Which occupied and virtual blocks of T1 and T2 matter: 10 electrons in 7 orbitals of dinitrogen trioxide with its O1–N2–N3–O4 dihedral at 30°

Dinitrogen trioxide (N₂O₃, SMILES O=N[N+](=O)[O-], with its heavy atoms numbered from the left), turned about its N2–N3 bond so that the dihedral O1–N2–N3–O4 is 30° (from 180°). Bond lengths in Å: N2–N3 1.65; N3–O4, N3–O5 1.18. We keep 10 electrons in 7 localized RHF/6-31G orbitals, and freeze the other 28. Filled in the mean field: 1 = s(O5), 2 = σ(N2–N3), 3 = π(N3–O5), 4 = π(N3–O4), 5 = p(O5). Empty: 6 = π*(O4–N3–O5), 7 = σ*(N2–N3).

H = Σ h_pq E_pq + ½ Σ (pq|rs)(E_pq E_rs − δ_qr E_ps), where E_pq = a_p†a_q + b_p†b_q, and a and b annihilate up and down electrons. Our bounds are for this finite model, defined by these rounded integrals, with h_pq = h_qp, (pq|rs) = (qp|rs) = (rs|pq) and all others zero. Repulsion integrals under 10 were replaced by their mean field. All energies are in millihartree.
h11 = −5428, h22 = −4334, h33 = −4944, h44 = −3704, h55 = −5060, h66 = −4172, h77 = −3368, h12 = 3, h13 = 1, h15 = 26, h17 = 20, h23 = 2, h24 = 1, h25 = 238, h27 = 614, h34 = −152, h35 = 1, h36 = −391, h46 = 554, h57 = 295, h67 = 5
(11|11) = 866, (11|22) = 284, (11|33) = 620, (11|44) = 257, (11|55) = 726, (11|66) = 438, (11|77) = 277, (22|22) = 700, (22|33) = 376, (22|44) = 375, (22|55) = 327, (22|66) = 453, (22|77) = 595, (33|33) = 608, (33|44) = 334, (33|55) = 598, (33|66) = 495, (33|77) = 340, (44|44) = 612, (44|55) = 283, (44|66) = 491, (44|77) = 344, (55|55) = 749, (55|66) = 445, (55|77) = 314, (66|66) = 552, (66|77) = 399, (77|77) = 579
(13|13) = 88, (15|15) = 123, (16|16) = 44, (23|23) = 14, (24|24) = 13, (26|26) = 29, (27|27) = 173, (34|34) = 33, (35|35) = 28, (36|36) = 147, (46|46) = 144, (56|56) = 11, (57|57) = 29, (67|67) = 16
(11|17) = −25, (11|25) = −19, (11|27) = −49, (11|34) = −41, (11|36) = 196, (11|46) = −91, (11|57) = −97, (22|15) = −13, (22|17) = 16, (22|27) = −72, (22|34) = 64, (22|36) = −96, (22|46) = −92, (22|57) = 48, (33|25) = −26, (33|27) = −85, (33|36) = 99, (33|46) = −101, (33|57) = −52, (44|25) = −11, (44|27) = −84, (44|36) = −99, (44|46) = 103, (55|17) = −14, (55|25) = −25, (55|27) = −53, (55|34) = −23, (55|36) = 151, (55|46) = −86, (55|57) = −89, (66|25) = −22, (66|27) = −123, (66|34) = 28, (66|36) = −41, (66|46) = −42, (66|57) = −13, (77|17) = 13, (77|25) = 10, (77|34) = 44, (77|36) = −67, (77|46) = −60, (77|57) = 48
(13|14) = −19, (13|16) = 60, (14|16) = −14, (15|17) = −28, (23|24) = 13, (23|26) = −20, (23|67) = 13, (24|26) = −19, (24|67) = 13, (25|27) = 31, (26|37) = 12, (26|47) = 11, (26|67) = −19, (27|34) = −28, (27|36) = 43, (27|46) = 41, (27|57) = 16, (34|36) = −49, (34|46) = −45, (34|57) = 14, (35|56) = 16, (36|57) = −44

We want the energy E of the lowest singlet to within 0.15, using only some blocks of the three-index conditions. A block takes each factor from one class of the mean field's orbitals: occupied (o), {1,2,3,4,5}; virtual (v), {6,7}. The variational 2-RDM (two-electron reduced density matrix) lower bound, or bootstrap, is a semidefinite program. Its unknowns are the one- and two-body moments (expectation values), and it minimizes ⟨H⟩ under conditions that the true state meets. The moments that it finds, the minimizer, need not be those of any state. They can be taken real, and averaged over spin rotations. We start with the sum rules ⟨N⟩ = 10, ⟨E_pq N⟩ = 10⟨E_pq⟩ and ⟨S²⟩ = 0, and with ⟨O†O⟩ ≥ 0 for every O that removes two electrons (the P condition), adds two (Q) or moves one (G). At each step we try further conditions, shortlist them, and from that list keep the cheapest that meets the target, or else the cheapest that gains at least two thirds as much as the best. A new block can be a matrix of its own, or share one with other blocks, which adds the entries between them. If it joins the last matrix that we kept, we count only the rise in cost.

For orbital 1, say, α1 = a1†a1, β1 = b1†b1, α1′ = 1 − α1, n1 = E11, m1 = 2 − n1, S1 is its spin, and z1 and d1 project on zero and double occupation. A configuration lists the number of electrons in each orbital. The upper bound comes from a trial state, here the lowest singlet eigenvector, at −27364.028. Its main configurations, with their weights rounded down, are 2222200 91.9%, 2220220 2.1%, 2202220 2.0%, 2022202 1.3%, 2212111 0.56%, 2211220 0.44%. Numbers are computed in floating point unless they are called proved. Proved bounds are rounded outwards. Unproved energies and gains can be off by 1 in their last digit, as we round them so that they add up. Working uses the printed numbers, an expectation value given without working uses the unrounded moments, and a 0 may be a small number rounded.

Step 1. P, Q and G give −27368.466, which leaves a gap of 4.438. We show a few of the moments, rounded, in units of 10⁻⁴. We mostly pick ones that differ a lot from the trial state's, or that a test below depends on.
moment | meaning | trial state | minimizer
m2n7 | holes in σ(N2–N3) times electrons in σ*(N2–N3) | 655 | 753
m4n7 | holes in π(N3–O4) times electrons in σ*(N2–N3) | 56 | 340
n6n7 | electrons in π*(O4–N3–O5) times electrons in σ*(N2–N3) | 177 | 625
S2·S6 | spin correlation of σ(N2–N3) and π*(O4–N3–O5) | 10 | 36
E72² | a pair from σ(N2–N3) to σ*(N2–N3) | −2326 | −2421
E52n7 | an electron from σ(N2–N3) to p(O5), times electrons in σ*(N2–N3) | −157 | −185
E63E75 | electrons from π(N3–O5) to π*(O4–N3–O5) and from p(O5) to σ*(N2–N3) | 1413 | 1607
Against the trial state, the minimizer changes the terms of H that move no electrons by +6.47. Among the others, it saves most on moving two electrons from π(N3–O5) and p(O5) to π*(O4–N3–O5) and σ*(N2–N3) (−1.71), then a pair from σ(N2–N3) to σ*(N2–N3) (−1.64), then a pair from π(N3–O4) to π*(O4–N3–O5) (−1.52).
With K = n6 + n7 electrons excited, ⟨K(K − 1)⟩/⟨K⟩ would be 1 for double excitations alone. It is 1.05 in the trial state and 1.51 in the minimizer, whose excitations come in larger bunches.

To find the numbered tests, we scan thousands of simple three-index inequalities at the minimizer, and pick a few that it breaks, favouring short ones with a large estimated gain.

Erdahl's T1 condition is ⟨O†O + OO†⟩ ≥ 0 for any sum O of products of three annihilators. The three-body terms cancel.
(1) This tests the amplitude for moving an electron from σ(N2–N3) to p(O5) with the T1 operators u = a2a7b7 and v = a5a7b7, writing (u,v) for ⟨u†v + vu†⟩.
(u,u) = ⟨α2α7β7 + α2′α7′β7′⟩ = ⟨½ m2 + d7 − ½ m2n7⟩ = ½(393) + 188 − ½(753) = 8
(v,v) = ⟨α5α7β7 + α5′α7′β7′⟩ = ⟨½ m5 + d7 − ½ m5n7⟩ = ½(157) + 188 − ½(206) = 163.5
(u,v) = ⟨−a5†a2 + a5†a2α7 + a5†a2β7⟩ = ⟨−½ E52 + ½ E52n7⟩ = −½(−82) + ½(−185) = −51.5
For O = 3u + v, (O,O) = 9(8) + 163.5 + 6(−51.5) = −73.5, which is impossible. The trial state gives 61.

T2 is like T1, but for products of a creator followed by two annihilators.
(2) This tests the amplitude for moving two electrons from p(O5) and π*(O4–N3–O5) to π(N3–O5) and σ*(N2–N3) with the T2 operators u = E62a7, v = E32a5 and w = E26a7.
(u,u) = ⟨n7 + ½ m2n6 − ½ m2n7 − ½ n6n7 − 2 S2·S6⟩ = 566 + ½(378) − ½(753) − ½(625) − 2(36) = −6, which is already impossible
(v,v) = ⟨m3 − ½ m2m3 + ½ m2m5 − ½ m3m5 − 2 S2·S3⟩ = 621 − ½(137) + ½(41) − ½(100) − 2(−31) = 585
(w,w) = ⟨2 − m2 − n6 − n7 + ½ m2n6 + ½ m2n7 + ½ n6n7 − 2 S2·S6⟩ = 20000 − 393 − 1163 − 566 + ½(378) + ½(753) + ½(625) − 2(36) = 18684
(u,v) = ⟨−½ E75E36⟩ = −½(−307) = 153.5
(u,w) = ⟨E62²⟩ = −700
(v,w) = 0
For O = 20u − 5v + w, (O,O) = 400(−6) + 25(585) + 18684 − 200(153.5) + 40(−700) − 10(0) = −27791, which is impossible. The trial state gives 28060.

A condition's cost is its number of Lagrange multipliers: one for an equation or inequality, and r(r + 1)/2 for each spin block with r rows, which makes 3724 for P, Q and G. Its least eigenvalue is that of its matrix at the current minimizer, in the moments' units, with a row for each distinct product of operators. Its gain is the rise in the bound when we add it and solve again.
condition | cost | least eigenvalue | gain
T1 on ooo | 875 | 9296 | 0.000
T1 on oov | 1485 | 3.1 | 0.000
T1 on ovv | 225 | −8.2 | 0.062
T1 on vvv | 3 | 9353 | 0.000
T2 on o†oo | 9150 | −10 | 0.095
T2 on o†ov | 6325 | −46 | 1.026
T2 on o†vv | 225 | 9252 | 0.000
T2 on v†oo | 1485 | 9252 | 0.000
T2 on v†ov | 1030 | −11 | 0.024
T2 on v†vv | 39 | 45 | 0.000
We keep T2 on o†ov, and the gap falls to 3.412.

Step 2.
moment | meaning | trial state | minimizer
m2n7 | holes in σ(N2–N3) times electrons in σ*(N2–N3) | 655 | 755
m4n7 | holes in π(N3–O4) times electrons in σ*(N2–N3) | 56 | 323
n6n7 | electrons in π*(O4–N3–O5) times electrons in σ*(N2–N3) | 177 | 550
E64² | a pair from π(N3–O4) to π*(O4–N3–O5) | −2851 | −2933
E62E74 | electrons from σ(N2–N3) to π*(O4–N3–O5) and from π(N3–O4) to σ*(N2–N3) | −29 | −148
⟨K(K − 1)⟩/⟨K⟩ is 1.45, against 1.05 in the trial state.

(3) This tests the amplitude for moving two electrons from p(O5) and π*(O4–N3–O5) to π(N3–O5) and σ*(N2–N3) with the T2 operators u = b6†a2a7, v = b2†a2a6 and w = b3†a2a5.
(u,u) = ⟨α2β6′α7 + α2′β6α7′⟩ = ⟨½ n7 + ¼ m2n6 − ¼ m2n7 − ¼ n6n7 + ⅓ S2·S6 + ⅓ S2·S7 + ⅓ S6·S7⟩ = ½(558) + ¼(320) − ¼(755) − ¼(550) + ⅓(14) + ⅓(−21) + ⅓(−42) ≈ 16.4
(v,v) = ⟨α2β2′α6 + α2′β2α6′⟩ = ⟨½ m2 − z2 + ⅔ S2·S6⟩ = ½(393) − 156 + ⅔(14) ≈ 50
(w,w) = ⟨α2β3′α5 + α2′β3α5′⟩ = ⟨½ m3 − ¼ m2m3 + ¼ m2m5 − ¼ m3m5 + ⅓ S2·S3 + ⅓ S2·S5 + ⅓ S3·S5⟩ = ½(621) − ¼(94) + ¼(40) − ¼(93) + ⅓(−24) + ⅓(−14) + ⅓(2) ≈ 262
(u,v) = ⟨−a6†b6†b2a7⟩ = ⟨−½ E62E67⟩ = −½(42) = −21
(u,w) = ⟨−a7†b3†b6a5⟩ = ⟨−⅙ E35E76 − ⅓ E75E36⟩ = −⅙(113) − ⅓(−313) = 85.5
(v,w) = ⟨−a6†b3†b2a5⟩ = ⟨−⅓ E32E65 − ⅙ E62E35⟩ = −⅓(2) − ⅙(0) ≈ −0.7
For O = 3u + v − w, (O,O) = 9(16.4) + 50 + 262 + 6(−21) − 6(85.5) − 2(−0.7) = −178, which is impossible. The trial state gives 227.

(4) This tests the amplitude for moving two electrons from p(O5) and π*(O4–N3–O5) to π(N3–O5) and σ*(N2–N3) with the T2 operators u = E62a7, v = E32a5 and w = E65a7.
(u,u) = ⟨n7 + ½ m2n6 − ½ m2n7 − ½ n6n7 − 2 S2·S6⟩ = 38
(v,v) = ⟨m3 − ½ m2m3 + ½ m2m5 − ½ m3m5 − 2 S2·S3⟩ = 595
(w,w) = ⟨n7 + ½ m5n6 − ½ m5n7 − ½ n6n7 − 2 S5·S6⟩ = 280
(u,v) = ⟨−½ E75E36⟩ = 156
(u,w) = ⟨½ E52n7 + E62E56⟩ = −35
(v,w) = ⟨−½ E32E76⟩ = 86
For O = 10u − 3v + 2w, (O,O) = 100(38) + 9(595) + 4(280) − 60(156) + 40(−35) − 12(86) = −1517, which is impossible. The trial state gives 2756.

From here on we list a block on its own only if its least eigenvalue is negative, and among the six lowest for single blocks. We try only a few shared matrices: up to five that add a block to the last matrix that we kept and, from step 3, up to two that pair new blocks of the other type, T1 or T2. Where there are more to choose from, we compare their least eigenvalues, and favour low ones. We solve with 14 conditions, and list 6.
condition | cost | least eigenvalue | gain
T2 on o†oo | 9150 | −0.03 | 0.000
T2 on o†ov and o†oo in one matrix | 24150 | −23 | 1.307
T2 on o†ov and o†vv in one matrix | 2475 | −7.2 | 0.372
T2 on o†ov and v†oo in one matrix | 7485 | −33 | 0.806
T2 on o†ov and v†ov in one matrix | 6030 | −19 | 0.887
T2 on o†ov and v†vv in one matrix | 939 | −4.9 | 0.058
The last addition has cut the gain of T2 on o†oo from 0.095 to 0.000. We keep T2 on o†ov and v†ov in one matrix, and the gap falls to 2.525.

Step 3.
moment | meaning | trial state | minimizer
m2n6 | holes in σ(N2–N3) times electrons in π*(O4–N3–O5) | 102 | 262
m4n7 | holes in π(N3–O4) times electrons in σ*(N2–N3) | 56 | 217
n6n7 | electrons in π*(O4–N3–O5) times electrons in σ*(N2–N3) | 177 | 428
E63 | an electron from π(N3–O5) to π*(O4–N3–O5) | −497 | −504
E73E65 | electrons from π(N3–O5) to σ*(N2–N3) and from p(O5) to π*(O4–N3–O5) | −794 | −919
⟨K(K − 1)⟩/⟨K⟩ is 1.32, against 1.05 in the trial state.

We solve with 14 conditions, and list 7.
condition | cost | least eigenvalue | gain
T2 on o†oo | 9150 | −0.02 | 0.001
T2 on o†ov, v†ov and o†oo in one matrix | 30150 | −19 | 1.214
T2 on o†ov, v†ov and o†vv in one matrix | 3375 | −11 | 0.403
T2 on o†ov, v†ov and v†oo in one matrix | 9885 | −20 | 0.814
T2 on o†ov, v†ov and v†vv in one matrix | 1299 | −4.8 | 0.116
T1 on ooo and ovv in one matrix | 1950 | −13 | 0.109
T1 on oov and ovv in one matrix | 2810 | −4.5 | 0.025
We keep T2 on o†ov, v†ov and v†oo in one matrix, and the gap falls to 1.711.

Step 4.
moment | meaning | trial state | minimizer
m2n7 | holes in σ(N2–N3) times electrons in σ*(N2–N3) | 655 | 699
m4n7 | holes in π(N3–O4) times electrons in σ*(N2–N3) | 56 | 132
n6n7 | electrons in π*(O4–N3–O5) times electrons in σ*(N2–N3) | 177 | 309
E63 | an electron from π(N3–O5) to π*(O4–N3–O5) | −497 | −495
E52n7 | an electron from σ(N2–N3) to p(O5), times electrons in σ*(N2–N3) | −157 | −173
Against the trial state, the minimizer changes the terms of H that move no electrons by +4.27. Among the others, it saves most on moving an electron from π(N3–O5) to π*(O4–N3–O5) (−0.78), then a pair from σ(N2–N3) to σ*(N2–N3) (−0.64), then an electron from π(N3–O4) to π*(O4–N3–O5) (−0.60).

(5) This tests the amplitude for moving an electron from σ(N2–N3) to p(O5) with the T1 operators u = a2a7b7, v = a5a7b7 and w = a2b5a7.
(u,u) = ⟨α2α7β7 + α2′α7′β7′⟩ = ⟨½ m2 + d7 − ½ m2n7⟩ = 13
(v,v) = ⟨α5α7β7 + α5′α7′β7′⟩ = ⟨½ m5 + d7 − ½ m5n7⟩ = 155
(w,w) = ⟨α2β5α7 + α2′β5′α7′⟩ = ⟨½ n7 + ¼ m2m5 − ¼ m2n7 − ¼ m5n7 − ⅓ S2·S5 + ⅓ S2·S7 − ⅓ S5·S7⟩ = 64
(u,v) = ⟨−a5†a2 + a5†a2α7 + a5†a2β7⟩ = ⟨−½ E52 + ½ E52n7⟩ = −48
(u,w) = ⟨b7†b5α2′ − b7†b5α7⟩ = ⟨−½ E75n7 + ⅓ E75m2 − ⅙ E72E25⟩ = 17
(v,w) = ⟨−a5†b7†b5a2⟩ = ⟨⅙ E72m5 − ⅓ E75E52⟩ = −9
For O = 10u + 3v − 2w, (O,O) = 100(13) + 9(155) + 4(64) + 60(−48) − 40(17) − 12(−9) = −501, which is impossible. The trial state gives 473.

We solve with 12 conditions, and list 7.
condition | cost | least eigenvalue | gain
T1 on ovv | 225 | −1.7 | 0.003
T2 on o†oo | 9150 | −0.05 | 0.000
T2 on o†ov, v†ov, v†oo and o†oo in one matrix | 37400 | −15 | 1.175
T2 on o†ov, v†ov, v†oo and o†vv in one matrix | 4475 | −11 | 0.513
T2 on o†ov, v†ov, v†oo and v†vv in one matrix | 1739 | −15 | 0.438
T1 on ooo and ovv in one matrix | 1950 | −6.7 | 0.065
T1 on oov and ovv in one matrix | 2810 | −5.4 | 0.038
We keep T2 on o†ov, v†ov, v†oo and o†oo in one matrix, and the gap falls to 0.536.

Step 5.
moment | meaning | trial state | minimizer
n7 | electrons in σ*(N2–N3) | 468 | 484
m4n7 | holes in π(N3–O4) times electrons in σ*(N2–N3) | 56 | 72
n6n7 | electrons in π*(O4–N3–O5) times electrons in σ*(N2–N3) | 177 | 199
E63 | an electron from π(N3–O5) to π*(O4–N3–O5) | −497 | −491
E72² | a pair from σ(N2–N3) to σ*(N2–N3) | −2326 | −2346

We solve with 10 conditions, and list 4.
condition | cost | least eigenvalue | gain
T2 on o†ov, v†ov, v†oo, o†oo and o†vv in one matrix | 7225 | −4.7 | 0.343
T2 on o†ov, v†ov, v†oo, o†oo and v†vv in one matrix | 2839 | −2.9 | 0.230
T1 on ooo and ovv in one matrix | 1950 | −0.12 | 0.000
T1 on oov and ovv in one matrix | 2810 | 0.60 | 0.000
We keep T2 on o†ov, v†ov, v†oo, o†oo and v†vv in one matrix, and the gap falls to 0.306.

Step 6.
moment | meaning | trial state | minimizer
m5 | holes in p(O5) | 113 | 119
n6 | electrons in π*(O4–N3–O5) | 1127 | 1138
n7 | electrons in σ*(N2–N3) | 468 | 478
E63 | an electron from π(N3–O5) to π*(O4–N3–O5) | −497 | −496
E72E64 | electrons from σ(N2–N3) to σ*(N2–N3) and from π(N3–O4) to π*(O4–N3–O5) | −755 | −776

We solve with 8 conditions, and list 3.
condition | cost | least eigenvalue | gain
T2 on o†ov, v†ov, v†oo, o†oo, v†vv and o†vv in one matrix | 7395 | −1.6 | 0.196
T1 on ooo and ovv in one matrix | 1950 | 1.7 | 0.000
T1 on oov and ovv in one matrix | 2810 | 2.2 | 0.000
We keep T2 on o†ov, v†ov, v†oo, o†oo, v†vv and o†vv in one matrix, and the gap falls to 0.110.

T2′ extends T2 by letting each of its two squares add its own single annihilators, on any of the same orbitals, to O.
These six additions cost 69874, and meet the target. For comparison, P, Q and G would leave 3.088 with all of T1 at a cost of 6958, or 0.110 with all of T2′ at a cost of 74781.

For the conditions that we kept, the Lagrange multipliers write H as a constant plus terms with nonnegative expectation values (a sum-of-squares certificate, too long to print). Rounding them and the trial state, checking in exact arithmetic and rounding the result outwards proves −27364.138 ≤ E ≤ −27364.027.
Evaluating the certificate in the trial state shows where the remaining gap is, rounded so as to add up: 0.005 in Q, 0.002 in G and 0.103 in T2 on o†ov, v†ov, v†oo, o†oo, v†vv and o†vv in one matrix. The other condition has under 0.001.